Shifting the density of four strictly correlated atoms on 8 sites of a triangular lattice

A finite lattice model has four atoms, at most one per site. Along two unit vectors at 60°, the sites are A (2,0), B (1,1), C (2,1), D (0,2), E (1,2), F (2,2), G (0,3), H (1,3):

    A
   B C
  D E F
   G H

The soft-core pair energy 200/(1 + r⁶/64) is rounded to w = 197, 141, 100, 31 at squared distances r² = 1, 3, 4, 7. For 0 ≤ x ≤ 0.7 the mean occupations are ρ = A 0.1 + x, B 0.65, C 0.7 − x, D 0.45, E 1 − x, F 0.45, G 0.3 + x, H 0.35. A plan is a mixture of configurations (lists of occupied sites) with these means, and V(x) is the least mean repulsion of any plan.

The pair energies are
    B   C   D   E   F   G   H
A 197 197 100 141 100  31  31
B     197 197 197 141 141 100
C         141 197 197 100 141
D             197 100 197 141
E                 197 197 197
F                     141 197
G                         197

Lower bounds. For a potential u on the sites, let c be the least of repulsion minus summed u over the 70 configurations. Averaging over a plan gives V(x) ≥ c + Σ u_i ρ_i(x), a line of slope u_A + u_G − u_C − u_E. Each u below is optimal at the stated x, and a configuration that attains c is in brackets.
1. At x = 0, u = (0, 207, 207, 192, 330, 192, 177, 177) has c = 807 − 699 = 108 (ADEH) and Σuρ = 897.3 − 360x, so V ≥ 1005.3 − 360x.
2. At x = 0.7, u = (0, 248, 125, 207, 304, 110, 192, 97) has c = 904 − 744 = 160 (ABEG) and Σuρ = 786.9 − 237x, so V ≥ 946.9 − 237x.
3. Lines 1 and 2 cross at x ≈ 0.47, where u = (0, 207, 179, 164, 302, 164, 149, 149) has c = 697 − 505 = 192 (ABGH) and Σuρ = 806.3 − 332x, so V ≥ 998.3 − 332x.
4. Lines 2 and 3 cross at x ≈ 0.54, where u = (0, 209, 125, 168, 304, 110, 153, 97) has c = 904 − 666 = 238 (ABEG) and Σuρ = 732.3 − 276x, so V ≥ 970.3 − 276x.

Upper bounds. At both ends, and wherever the highest line changes, a plan attains it:
x = 0: 0.25 BCEH + 0.25 CDEF + 0.2 BCEG + 0.1 ADEH + 0.1 BDEF + 0.1 BEFG costs 0.25·1029 + 0.25·1029 + 0.2·1029 + 0.1·807 + 0.1·1029 + 0.1·1014 = 1005.3.
Lines 1 and 3, x = 7/28 = 0.25: 0.45 BCEG + 0.15 ADFH + 0.1 ADEH + 0.1 AEFG + 0.1 BDEF + 0.1 BDFH costs 0.45·1029 + 0.15·669 + 0.1·807 + 0.1·807 + 0.1·1029 + 0.1·876 = 915.3.
Lines 3 and 4, x = 28/56 = 0.5: 0.25 ABGH + 0.25 ADFG + 0.2 BCEG + 0.1 ADEH + 0.1 BDEF + 0.1 BEFG costs 0.25·697 + 0.25·669 + 0.2·1029 + 0.1·807 + 0.1·1029 + 0.1·1014 = 832.3.
Lines 4 and 2, x = 23.4/39 = 0.6: 0.35 ABGH + 0.25 ADFG + 0.1 ADEG + 0.1 BCEG + 0.1 BDEF + 0.1 BEFG costs 0.35·697 + 0.25·669 + 0.1·863 + 0.1·1029 + 0.1·1029 + 0.1·1014 = 804.7.
x = 0.7: 0.35 ABGH + 0.25 ADFG + 0.1 ABEG + 0.1 ADEG + 0.1 BDFG + 0.1 BEFG costs 0.35·697 + 0.25·669 + 0.1·904 + 0.1·863 + 0.1·917 + 0.1·1014 = 781.
Mixing neighbouring plans attains it in between, so V is exact throughout. Its greatest sag below its end-to-end chord is 12.79, and relative to that the largest gap was 49% with 2 lines and 18% with 3.

At a kink two potentials are optimal, so their difference stops a combination of counts n from fluctuating:
x | slope | in every optimal plan
0.25 | −360 → −332 | n(AB) = 1
0.5 | −332 → −276 | 29n(DG) + 28n(BE) + 27n(A) + n(H) = 85, and also n(CFH) = 1
0.6 | −276 → −237 | n(BDG) = 2
For any bias b between −332 and −276, V(x) − bx is least at x = 0.5.